Free energy of a mixed-spin Heisenberg cluster on a 3×3 torus

Quantum spins a, c, e, g, i of size 1 and b, d, f, h of size 1/2 have H = ΣJ S·S′ = a·b + a·c + a·d + a·g + b·c + b·e + b·h + c·f + c·i + d·e + d·f + d·g + e·f + e·h + f·i + g·h + g·i + h·i. With ħ and Boltzmann's constant 1, bound F = −T ln Z at T = 3.

Bounds are rounded outwards (lower ones down, upper ones up), and the gaps between them come from the printed numbers.

There are 3⁵ × 2⁴ = 3888 states. With X = S(S + 1) = 2 and 3/4, the means mₙ of Hⁿ over them are m₁ = 0, m₂ = ΣJ²XX′/3 = (12×(3/4)×2 + 4×2² + 2×(3/4)²)/3 = 281/24 and, with six triangles, abc, adg, beh, cfi, def and ghi, m₃ = (2/3)ΣΠ(JX) − ΣJ³XX′/6 = (2/3)(4×3 + 2×9/8) − (281/8)/6 = 175/48. Exact integer traces give the next ones as 27755/72, 439315/864, 23014645/1152, 402449453/6912.

Adding angular momenta, (a·b + a·c + b·c) ≥ −2, (a·d + a·g + d·g) ≥ −2, (b·e + b·h + e·h) ≥ −7/4, (c·f + c·i + f·i) ≥ −2, (d·e + d·f + e·f) ≥ −7/4 and (g·h + g·i + h·i) ≥ −2, so H ≥ −23/2. Parallel spins give the ceiling 21/2.

Z/3888 is the mean over the spectrum of φ(x) = exp(−(1/3)x), whose derivatives alternate in sign. A Gauss, Radau or Lobatto rule replaces the spectrum by a few weighted nodes with the same first K moments. It fixes none, one or both of those two ends as nodes, and the others are the roots of an orthogonal polynomial. By Hermite's remainder it overestimates Z if it has a node at −23/2, and otherwise underestimates it.
K = 2: Radau gives (281/3455) φ(−23/2) + 0.9187 φ(281/276) ≈ 3.759 + 0.654, so F ≥ −29.251.
   Radau gives 0.9040 φ(−281/252) + (281/2927) φ(21/2) ≈ 1.3110 + 0.0029, so F ≤ −25.615.
K = 3: Lobatto gives 0.04094 φ(−23/2) + 0.9021 φ(−0.1408) + 0.05693 φ(21/2) ≈ 1.892 + 0.945 + 0.002, so F ≥ −27.928.
   Gauss, from the roots of 6744x² − 2100x − 78961, gives 0.52273 φ(−3.2696) + 0.4773 φ(3.581) ≈ 1.5545 + 0.1447, so F ≤ −26.387.
K = 4: Radau, from the roots of 772692x² − 1752504x − 7507649, gives 0.0134044 φ(−23/2) + 0.6387 φ(−2.183) + 0.3479 φ(4.451) ≈ 0.620 + 1.322 + 0.079, so F ≥ −26.908.
   Radau, from the roots of x² + 2.0161x − 9.1130, gives 0.36939 φ(−4.1907) + 0.60939 φ(2.1746) + 0.02122 φ(21/2) ≈ 1.4933 + 0.2952 + 0.0006, so F ≤ −26.542.
K = 5: Lobatto, from the roots of x² + 0.3026x − 9.354, gives 0.006672 φ(−23/2) + 0.47814 φ(−3.2135) + 0.50023 φ(2.9109) + 0.01496 φ(21/2) ≈ 0.30836 + 1.39559 + 0.18957 + 0.00045, so F ≥ −26.713.
   Gauss, from the roots of x³ − 1.3983x² − 32.489x + 12.726, gives 0.2177 φ(−5.251) + 0.6392 φ(0.3870) + 0.1431 φ(6.262) ≈ 1.253 + 0.562 + 0.018, so F ≤ −26.614.
K = 6: Radau, from the roots of x³ − 3.98130x² − 26.6302x + 37.8229, gives 0.003021 φ(−23/2) + 0.31628 φ(−4.2875) + 0.58783 φ(1.2584) + 0.09287 φ(7.010) ≈ 0.1396 + 1.3205 + 0.3864 + 0.0090, so F ≥ −26.652.
   Radau, from the roots of x³ + 2.4769x² − 24.676x − 22.589, gives 0.13856 φ(−5.974) + 0.57074 φ(−0.8664) + 0.28195 φ(4.364) + 0.0087532 φ(21/2) ≈ 1.015 + 0.762 + 0.066 + 0.0003, so F ≤ −26.631.

Twenty traces took 18 s. Gaps are relative to −T ln 3888 − F, which is 1.84 at the last row's midpoint, and K = 11 is skipped.
K | F ≥ | F ≤ | gap
6 | −26.652 | −26.631 | 1.1%
7 | −26.6393 | −26.6353 | 0.22%
8 | −26.63704 | −26.63631 | 0.040%
9 | −26.63657 | −26.63646 | 0.0060%
10 | −26.636511 | −26.636493 | 0.00098%
12 | −26.63649812 | −26.63649784 | 1.5×10⁻⁵%
For the lower bound at K = 6, the bond-by-bond floor −43/2 gives −26.712, and the floor −9.17 from a certified diagonalization gives −26.645.

The susceptibility has χT = tr M²e^(−H/T)/Z, with M = ΣSᶻ. The same rules bound that trace, on the spectrum weighted by M², and it is divided by the opposite bound on Z. The mean of M² over all states is ΣX/3 = 13/3, that of M²H is (2/9)ΣJXX′ = 281/36, and higher powers of H give 3655/54, 138421/432, 1273615/432, 105833629/5184. With K = 12:
T | F ≥ | F ≤ | χT ≥ | χT ≤
12 | −99.671 | −99.670 | 3.738 | 3.739
6 | −50.548 | −50.547 | 3.244 | 3.245
3 | −26.637 | −26.636 | 2.492 | 2.493
3/2 | −15.713 | −15.712 | 1.600 | 1.602
3/4 | −11.43 | −11.34 | 0.76 | 1.05